Weighted Anderson clusters for a spin-(1, 1, ½) Heisenberg strip with three sites, two triangles and two squares per cell

Each cell n ∈ ℤ has spins aₙ, bₙ and cₙ of lengths 1, 1 and ½ (ħ = 1), and

H = Σₙ [0.25 (aₙ·bₙ + aₙ·cₙ + cₙ·bₙ₊₁) + aₙ·aₙ₊₁ + bₙ·bₙ₊₁ + bₙ·aₙ₊₁].

Bound the ground-state energy per cell, e, by sharing each coupling among its copies in a finite cluster, equally and then optimally.

Gaps come from the printed, rounded bounds.

If the translates of K add up to H, then e is at least K's lowest level. All bounds are verified and rounded outwards. On the consecutive sites a₁, b₁, c₁, a₂, b₂ (written a₁…b₂), equal shares give

K = (1/8) (a₁·b₁ + a₂·b₂) + (1/4) (a₁·c₁ + c₁·b₂) + a₁·a₂ + b₁·b₂ + b₁·a₂.

The sectors of K begin at −4.4464 for total spin ½ (9 multiplets), −3.836 for 3/2 (12), −2.408 for 5/2 (9), 0.030 for 7/2 (4) and 3.5 for 9/2 (1). So e ≥ −4.447.

On a₁…a₃, equal shares give

K = (1/8) (a₁·b₁ + a₂·b₂ + a₁·c₁ + a₂·c₂) + (1/4) c₁·b₂ + (1/2) (a₁·a₂ + a₂·a₃ + b₁·a₂ + b₂·a₃) + b₁·b₂.

The lowest sectors of K begin at −4.022 for total spin 0 (21 multiplets), −4.1182 for 1 (51), −4.087 for 2 (55) and −3.035 for 3 (39). So e ≥ −4.119.

The lowest multiplet has ⟨a₁·b₁⟩ = 0.43 and ⟨a₂·b₂⟩ = 0.78; ⟨a₁·c₁⟩ = −0.93 and ⟨a₂·c₂⟩ = −0.35; ⟨a₁·a₂⟩ = −1.21 and ⟨a₂·a₃⟩ = −1.41; ⟨b₁·a₂⟩ = −1.02 and ⟨b₂·a₃⟩ = −1.19. To first order, moving part of a positive coupling to a copy with a higher mean raises the level, though the joint optimum need not follow this for every copy. Optimizing and rounding gives

K = −0.4 a₁·b₁ + 0.65 a₂·b₂ + 0.18 a₁·c₁ + 0.07 a₂·c₂ + 0.25 c₁·b₂ + 0.48 a₁·a₂ + 0.52 a₂·a₃ + b₁·b₂ + 0.72 b₁·a₂ + 0.28 b₂·a₃.

The lowest sectors of K begin at −3.964 for total spin 0, −4.0175 for 1, −4.014 for 2 and −3.381 for 3. So e ≥ −4.018. This cluster's −4.016 in the table below uses the shares before rounding.

Matrix-product states of bond dimension χ give e ≤ −3.181 (χ = 2), −3.473 (χ = 4), −3.515 (χ = 8), −3.542 (χ = 16), −3.549 (χ = 32) and −3.560 (χ = 48). For 9 of the 14 clusters tried, picked by their results, the table has the lower bound with equal shares, that level's total spin, and the bound with optimized shares. A gap is the distance to −3.560 as a fraction of |e| ≈ 3.560.

cluster | spins | states | equal shares | total spin | gap | optimized | gap | time
a₁…b₂ | 5 | 162 | −4.447 | ½ | 25% | −4.447 | 25% | 0.02 s
a₁…c₂ | 6 | 324 | −4.474 | 1 | 26% | −4.447 | 25% | 0.04 s
a₁…a₃ | 7 | 972 | −4.119 | 1 | 16% | −4.016 | 13% | 0.07 s
b₁…c₃ | 8 | 1944 | −4.193 | ½ | 18% | −4.016 | 13% | 0.1 s
c₁…a₄ | 8 | 1944 | −4.193 | ½ | 18% | −4.016 | 13% | 0.1 s
a₁…b₃ | 8 | 2916 | −3.827 | 1 | 7.5% | −3.763 | 5.7% | 0.1 s
a₁…c₃ | 9 | 5832 | −3.855 | ½ | 8.3% | −3.763 | 5.7% | 0.3 s
a₁…a₄ | 10 | 17496 | −3.880 | ½ | 9.0% | −3.744 | 5.2% | 1 s
b₁…b₄ | 10 | 17496 | −3.880 | ½ | 9.0% | −3.744 | 5.2% | 1 s

So −3.744 ≤ e ≤ −3.560. The lower bound comes from the row b₁…b₄, whose shares are listed below. On a₁…b₃ optimizing gains 0.064. With the rest kept equal, reweighting aₙ·bₙ, aₙ·cₙ and cₙ·bₙ₊₁ alone recovers over 99.9% of the unrounded gain; aₙ·aₙ₊₁, bₙ·bₙ₊₁ and bₙ·aₙ₊₁ alone, 0.2% (separate gains need not add up).

On b₁…b₄, the rounded shares below, listed from left to right, prove e ≥ −3.744. At the optimum, some state of the lowest level gives all copies of a term one mean. The means are uncertified.

term | copies' means at equal shares | new shares | common mean at the optimum | trial state
aₙ·bₙ | 0.92, 0.75, 0.60 | 0.21, 0.01, 0.03 | 0.806 | 0.844
aₙ·cₙ | −0.44, 0.13 | 0.09, 0.16 | −0.181 | −0.126
cₙ·bₙ₊₁ | −0.56, 0.19, −0.98 | 0, 0.18, 0.07 | −0.269 | −0.126
aₙ·aₙ₊₁ | −1.35, −1.42 | 0.51, 0.49 | −1.311 | −1.208
bₙ·bₙ₊₁ | −1.38, −1.17, −1.31 | 0.2, 0.47, 0.33 | −1.292 | −1.208
bₙ·aₙ₊₁ | −1.44, −1.10, −1.21 | 0.07, 0.59, 0.34 | −1.229 | −1.292

With coupling J on aₙ·aₙ₊₁, bₙ·bₙ₊₁ and bₙ·aₙ₊₁, the cluster a₁…a₃ has these rounded best shares. The upper bounds use χ ≤ 16.

J | equal-share bound | shares of aₙ·bₙ | aₙ·cₙ | aₙ·aₙ₊₁ | bₙ·aₙ₊₁ | e ≥ | e ≤
0.25 | −1.259 | 0.05, 0.2 | 0.15, 0.1 | 0.15, 0.1 | 0.2, 0.05 | −1.169 | −1.037
0.5 | −2.116 | −0.05, 0.3 | 0.15, 0.1 | 0.25, 0.25 | 0.35, 0.15 | −2.026 | −1.721
1.5 | −6.202 | −0.8, 1.05 | 0.2, 0.05 | 0.7, 0.8 | 1.1, 0.4 | −6.086 | −5.410
2 | −8.302 | −1.3, 1.55 | 0.2, 0.05 | 0.9, 1.1 | 1.4, 0.6 | −8.155 | −7.282